Nine protons in the 0h11/2 shell with a Gaussian force: bounds on the lowest I = 11/2 level

Nine protons occupy one j = 11/2 orbit, a finite basis of 12 states, as in the simplest model of ¹⁵⁵Ta on a ¹⁴⁶Gd core. In MeV,
H = −2 n₀ − 1.82 n₂ − 1.52 n₄ − 1.26 n₆ − 1.16 n₈ − 1.34 n₁₀,
where n_J counts the pairs of angular momentum J = 0, 2, …, 10. The pair energies come, scaled and rounded, from an attraction ∝ exp(−r²/μ²) that is the same in all partial waves, with μ = 2 in units of the oscillator length. Bound E, the lowest of the two levels with total spin I = 11/2.

Bounds are rounded outwards (lower ones down, upper ones up), and the certificate's collected terms down. Gaps and percentages come from the printed numbers.

⟨H⟩ depends only on the mean n_J ≥ 0, so minimizing it under any conditions that every state obeys bounds E from below. There are 9·8/2 = 36 pairs, so E ≥ 36·(−2) = −72. Written as a sum over pairs, I² fixes X = 6 n₂ + 20 n₄ + 42 n₆ + 72 n₈ + 110 n₁₀ at I(I + 1) + 9·7·j(j + 1) = 143/4 + 9009/4 = 2288. These sum rules give −58.272, at n₀ = 76/5 and n₁₀ = 104/5.

The square of the rank-k multipole operator (k = 2, …, 11) can't be negative. Recoupled into pairs, it is G_k = 9 + 2 Σ R_k(J) n_J ≥ 0, with R_k(J) = −12{11/2 11/2 J; 11/2 11/2 k} (a 6j symbol). The three holes form pairs too. In a channel of w = 2J + 1 states, reordering the operators counts h_J = n_J + w(1 − 2·9/12) ≥ 0 of them, so n₀ ≥ 1/2, n₂ ≥ 5/2, n₄ ≥ 9/2, n₆ ≥ 13/2, n₈ ≥ 17/2 and n₁₀ ≥ 21/2. With v particles unpaired (the seniority), the quasi-spin Casimir gives n₀ = (9 − v)(5 − v)/24. The levels divide into 1 with v = 1 and 1 with v = 3, so n₀ ≤ 4/3.

Of these 17 inequalities the minimum violates ten. Each step imposes the violated one that raises the bound most. Only the closest runners-up are named, and bounds come from the unrounded minima.
1. G₃ = 9 − (6006 n₀ + 3198 n₂ − 1058 n₄ − 2730 n₆ + 294 n₈ + 2574 n₁₀)/3003 is −39.2 there. Imposing G₃ ≥ 0 gives E ≥ −51.688, at n₂ ≈ 0.381, n₄ ≈ 18.14 and n₁₀ ≈ 17.48. In its place, G₁₁ (which was −21) would give −52.364, n₈ ≥ 17/2 would give −54.804 and G₅ (which was −35) would give −54.853.
2. Imposing n₈ ≥ 17/2 gives E ≥ −49.870, at n₂ ≈ 1.70, n₄ ≈ 13.03, n₈ = 17/2 and n₁₀ ≈ 12.78. In its place, G₄ (which was −23) would give −50.661, n₆ ≥ 13/2 would give −51.223 and G₁₀ (which was −8.4) would give −51.276.
3. Imposing n₆ ≥ 13/2 gives E ≥ −49.405, at n₂ ≈ 5.15, n₄ ≈ 4.13, n₆ = 13/2, n₈ = 17/2 and n₁₀ ≈ 11.72. In its place, G₄ (which was −6.8) would give −49.588.
4. Imposing n₄ ≥ 9/2 gives E ≥ −49.403, at n₀ = 47/84, n₂ ≈ 4.24, n₄ = 9/2, n₆ = 13/2, n₈ = 17/2 and n₁₀ ≈ 11.71. In its place, n₀ ≥ 1/2 would give −49.403.
Now all 17 hold. For a certificate, subtract the conditions with rounded multipliers, collect terms, and give all 36 pairs the lowest coefficient:
H ≥ H − 0.165 G₃ − 0.2176 h₈ − 0.08 h₆ − 0.006154 h₄ − 0.004286 (X − 2288)
≥ 10.71866 − 1.67000 n₀ − 1.67001 n₂ − 1.67001 n₄ − 1.67002 n₆ − 1.67004 n₈ − 1.67004 n₁₀
≥ 10.71866 − 36·1.67004 ≥ −49.403.
Leaving out one group at a time, the linear program falls to −49.816 without the hole pairs and to −49.520 without the odd-rank G_k, and can spare seniority or the even-rank G_k.

Trial states in this sector bound E from above. The one of seniority 1, with n_J ≈ 1.33, 2.67, 4.80, 6.93, 9.07, 11.20, gives E ≤ −49.077. One of greatest G₂, with n_J ≈ 1.17, 2.53, 5.51, 6.76, 8.54, 11.49, gives E ≤ −49.138. The best I = 11/2 vector in 10 determinants (9 ms), with n_J ≈ 1.23, 2.55, 5.35, 6.81, 8.61, 11.45, gives E ≤ −49.144. The best vector's excess of 0.259 MeV over −49.403 comes from the certificate's terms (multiplier times value in the unrounded state), led by 0.165·1.24 for G₃ (79%), 0.08·0.308 for h₆ (10%), 0.2176·0.112 for h₈ (9%) and 0.006154·0.846 for h₄ (2%).

For O of the form a†a†a† (T1) or a†a†a (T2), the three-body terms of O†O + OO† ≥ 0 cancel, which leaves 28 matrix conditions on the n_J, of size ≤ 6. Step 4 violates six, above all T2 at rank 5/2. That one implies −120 n₀ − 98 n₂ + 138 n₄ + 73 n₆ + 17 n₈ − 70 n₁₀ ≥ 0, where step 4 has −62, and this cut alone gives −49.401. With all 28, a minimum (uncertified) has n_J ≈ 1.33, 2.82, 5.12, 6.59, 8.50, 11.64.
conditions | E ≥ | gap | time
sum rules | −58.272 | 1552% | <1 ms
linear program | −49.403 | 44% | 2 ms
+ T1 | −49.403 | 44% | 20 ms
+ T2 | −49.340 | 33% | 60 ms
Gaps to the upper bound are shares of the 0.588 MeV of binding below −48.556, the mean energy of all states. So −49.340 ≤ E ≤ −49.144 MeV, with the lower bound from the T2 row, whose own certificate isn't printed.

Nearby spins have these numbers of levels, two lower bounds and upper bound.
I | levels | linear program | + T1, T2 | E ≤
3/2 | 1 | −49.54 | −49.35 | −48.46
5/2 | 1 | −49.52 | −49.38 | −48.65
7/2 | 1 | −49.49 | −49.38 | −48.73
9/2 | 2 | −49.45 | −49.34 | −49.28
11/2 | 2 | −49.41 | −49.34 | −49.14
13/2 | 1 | −49.34 | −49.26 | −48.90
15/2 | 2 | −49.27 | −49.18 | −48.84
17/2 | 1 | −49.19 | −49.10 | −48.49
The ground state lies at or below −49.28. Run on all 12 possible spins, listed or not, the linear program leaves I ≤ 13/2 for it, the least bound among the rest being −49.27 at I = 15/2. Adding T1 and T2 leaves I ≤ 11/2, the least bound among the rest being −49.26 at I = 13/2.